The critical coupling of a confined well in two dimensions

(a) A particle in two dimensions is kept in r < 1, with ψ = 0 at r = 1. It has H = p² − λv, with ħ = 1 and v = 1 − r. Enclose the coupling λ₁ above which it has a negative level.
(b) As in (a), with v = 1 − r².

Bounds are rounded outwards (lower ones down, upper ones up), and β is rounded up. Gaps and percentages come from the rounded numbers as printed.

(a) The lowest state f is radial. Here ∇²f = f″ + f′/r, with weight r. The wall sets f(1) = 0. Let G invert f ↦ −∇²f; here Grⁿ = (1 − rⁿ⁺²)/((n + 2)²). Then 1/λ₁ is the top eigenvalue of the positive Birman–Schwinger operator K = Gv. The trace of K is (Gv)(0) = 1/4 − 1/9 = 5/36, so λ₁ ≥ 36/5 = 7.2.

For f > 0 and g = Kf, −∇²g = vf, so Barta's inequality and the Rayleigh quotient of g give inf f/g ≤ λ₁ ≤ ∫vfg/∫vg². Integrals use ∫rⁿ = 1/(n + 2) with the weight.

With f = 1, vf = 1 − r and g = (1/36)h, where h = 5 − 9r² + 4r³.
  (1 − r)(5 + 5r − 4r²)(f/g − 36/5) = 324r²/5 − 144r³/5 = r²(324/5 − 144r/5) ≥ 0
  ∫vfh = 5/2 − 5/3 − 9/4 + 13/5 − 2/3 = 31/60
  ∫vh² = 25/2 − 25/3 − 45/2 + 26 + 41/6 − 153/7 + 11 − 16/9 = 235/126
So λ₁ ≥ 36/5 = 7.2 and λ₁ ≤ 36·(31/60)/(235/126) = 11718/1175 < 9.98.

By the trace, K's other eigenvalues are at most 5/36 − 1175/11718 ≤ 0.039 = β. This f has ∫vf² = 1/2 − 1/3 = 1/6, and Temple's inequality for K gives λ₁ ≥ (∫vfg − β∫vf²)/(∫vg² − β∫vfg) = (31/2160 − 0.039·(1/6))/(235/163296 − 0.039·(31/2160)) > 8.92.

So 8.92 ≤ λ₁ ≤ 9.98, a gap of 11% of λ₁ itself. Numerically (uncertified) λ₁ ≈ 9.792. On the same scale the lower bounds 7.20, 7.20 and 8.92 miss it by 26%, 26% and 8.9%, and the upper by 1.9%.

(b) The trace of K is (Gv)(0) = 1/4 − 1/16 = 3/16, so λ₁ ≥ 16/3 > 5.3333.

With f = 1, vf = 1 − r² and g = (1/16)h, where h = 3 − 4r² + r⁴.
  (1 − r)(1 + r)(3 − r²)(f/g − 16/3) = 64r²/3 − 16r⁴/3 = r²(64/3 − 16r²/3) ≥ 0
  ∫vfh = 3/2 − 7/4 + 5/6 − 1/8 = 11/24
  ∫vh² = 9/2 − 33/4 + 23/3 − 15/4 + 9/10 − 1/12 = 59/60
So λ₁ ≥ 16/3 > 5.3333 and λ₁ ≤ 16·(11/24)/(59/60) = 440/59 < 7.4577.

With f = 3 − 4r² + r⁴, vf = 3 − 7r² + 5r⁴ − r⁶ and g = (1/576)h, where h = 251 − 432r² + 252r⁴ − 80r⁶ + 9r⁸.
  (251 − 181r² + 71r⁴ − 9r⁶)(f/g − 55/8) = 19/8 + 5347r²/8 − 3905r⁴/8 + 495r⁶/8 = r²(1 − r²)(1705/4 − 495r²/8) + 1937r²/8 + 19/8 ≥ 0
  ∫vfh = 753/2 − 3053/4 + 5035/6 − 4415/8 + 2279/10 − 715/12 + 125/14 − 9/16 = 129737/1680
  ∫vh² = 63001/2 − 279865/4 + 88332 − 71377 + 39503 − 30873/2 + 29516/7 − 1547/2 + 169/2 − 81/20 = 425549/70
So λ₁ ≥ 55/8 = 6.875 and λ₁ ≤ 576·(129737/1680)/(425549/70) < 7.3169.

By the trace, K's other eigenvalues are at most 3/16 − 425549/3113688 ≤ 0.051 = β. This f has ∫vf² = 9/2 − 33/4 + 23/3 − 15/4 + 9/10 − 1/12 = 59/60, and Temple's inequality for K gives λ₁ ≥ (∫vfg − β∫vf²)/(∫vg² − β∫vfg) = (129737/967680 − 0.051·(59/60))/(425549/23224320 − 0.051·(129737/967680)) > 7.3063.

So 7.3063 ≤ λ₁ ≤ 7.3169, a gap of 0.14% of λ₁ itself. Numerically (uncertified) λ₁ ≈ 7.31359. On the same scale the lower bounds 5.3333, 5.3333, 6.8750 and 7.3063 miss it by 27%, 27%, 6.0% and 0.10%, and the upper bounds 7.4577 and 7.3169 by 2.0% and 0.045%.